Temple and Schur bounds for Fe₅ as a sulfide-bridged cubane with a dangling site

Sites 1, 2, 3, 5 are Fe²⁺ (s = 2); site 4 is Fe³⁺ (s = 5/2). H = Σ J Sᵢ·Sⱼ over 7 bonds (model values, cm⁻¹):
J = 200 on 1–4, 2–4, 3–4
J = 150 on 4–5
J = 60 on 1–3
J = 50 on 1–2, 2–3
Bound E(S), the lowest energy of total spin S, and find the ground state's spin.

Bounds are rounded outwards (lower ones down, upper ones up), and the squared elements w and the terms of Schur's sum are rounded up. Errors and differences come from the printed numbers.

With S(…) summing spins, H is H₀ = 60 S₁·S₃ + 50 S(1,3)·S₂ + 200 S(1,2,3,5)·S₄ plus V = −50 S₄·S₅. If S(1,3), S(1,2,3) and S(1,2,3,5) have spins a, b and c, H₀ has Kambe's levels ε = 5 a(a+1) + 25 b(b+1) − 100 c(c+1) + 100 S(S+1) − 1385. Also −50 S₄·S₅ ≥ −50×(5/2)×2 = −250.

By Weyl, a sector's nth level is at least its nth ε − 250; ρ is this bound for n = 2. Its first Kambe state has ⟨H⟩ = η ≥ E, where each bond of V adds J × projection factors × the dot product of the groups it joins. V's squared elements w to other states follow from 6j symbols, and only nonzero ones are listed. Temple gives E ≥ η − Σw/(ρ − η) if η < ρ. The Schur complement gives E ≥ L if L < ρ and Σ w/(ε − 250 − L) ≤ η − L.

S = 11/2, 52 multiplets: (a, b, c) = (4, 6, 8) at ε = −3860, (3, 5, 7) at −2600, (4, 5, 7) at −2560, (4, 6, 7) at −2260, …
  η = −3860 − 50×(1/4)×(−45/2) = −3578.75, and ρ = −2850.
  To (4, 6, 7) at −2260: w = 50²×187/64 < 7305
  Temple: E ≥ −3578.75 − 7305/728.75 ≥ −3588.78.
  Schur: L = −3585.55 works, as 7305/1075.55 ≤ 6.792 ≤ 6.8.

S = 9/2, 67 multiplets: (a, b, c) = (3, 5, 7) at ε = −3700, (4, 5, 7) at −3660, (4, 6, 7) at −3360, (2, 4, 6) at −2580, …
  η = −3700 − 50×(2/7)×(−20) = −23900/7, between −3414.286 and −3414.285, and ρ = −3910.
  To (3, 5, 6) at −2300: w = 50²×3375/1274 < 6623
  Temple fails, as η ≥ ρ.
  Schur: L = −3910.01 works, as 6623/1360.01 ≤ 4.87 ≤ 495.724. Only L < ρ stops L from rising, although V doesn't couple the first state to the second.

S = 7/2, 76 multiplets: (a, b, c) = (2, 4, 6) at ε = −3480, (3, 4, 6) at −3450, (4, 4, 6) at −3410, (3, 5, 6) at −3200, …
  η = −3480 − 50×(1/3)×(−35/2) = −9565/3, between −3188.334 and −3188.333, and ρ = −3700.
  To (2, 4, 5) at −2280: w = 50²×455/198 < 5745
  Temple fails, as η ≥ ρ.
  Schur: L = −3700.01 works, as 5745/1170.01 ≤ 4.911 ≤ 511.676. Only L < ρ stops L from rising, although V doesn't couple the first state to the second.

S = 5/2, 75 multiplets: (a, b, c) = (1, 3, 5) at ε = −3200, (2, 3, 5) at −3180, (3, 3, 5) at −3150, (4, 3, 5) at −3110, …
  η = −3200 − 50×(2/5)×(−15) = −2900, and ρ = −3430.
  To (1, 3, 4) at −2200: w = 50²×11/6 < 4584
  Temple fails, as η ≥ ρ.
  Schur: L = −3430.01 works, as 4584/980.01 ≤ 4.678 ≤ 530.01. Only L < ρ stops L from rising, although V doesn't couple the first state to the second.

Diagonalization certifies −3583.8045 ≤ E(11/2) ≤ −3583.8044. Errors from that upper end, relative to η − E ≈ −3578.75 + 3583.8044 = 5.0544, with Schur and Ritz keeping the lowest Kambe states exactly:
  Weyl: ≥ −4110 (10411%)
  Temple: ≥ −3588.78 (98.4%)
  1 to 3 states: ≥ −3585.55 (35%), ≤ −3578.75 (100%)
  5 to 9 states: ≥ −3583.8075 (0.061%), ≤ −3583.776 (0.56%)
  16 states: ≥ −3583.8045 (<0.01%), ≤ −3583.8043 (<0.01%)
With the true second level, about −2402.7, in place of ρ, Temple's formula would give −3578.75 − 7305/1176.05 ≈ −3584.96, an error of 23%.

For other spins Weyl gives E(3/2) ≥ −3110 from (0, 2, 4), E(13/2) ≥ −2810 from (4, 6, 8), E(1/2) ≥ −2700 from (1, 1, 3), and no less for the rest. That leaves S = 7/2, 9/2 and 11/2 open. With every sector diagonalized, E(11/2) ≤ −3583.8044 and any other spin has E ≥ −3419.584, so 11/2 is lowest, by at least 164.2204 cm⁻¹.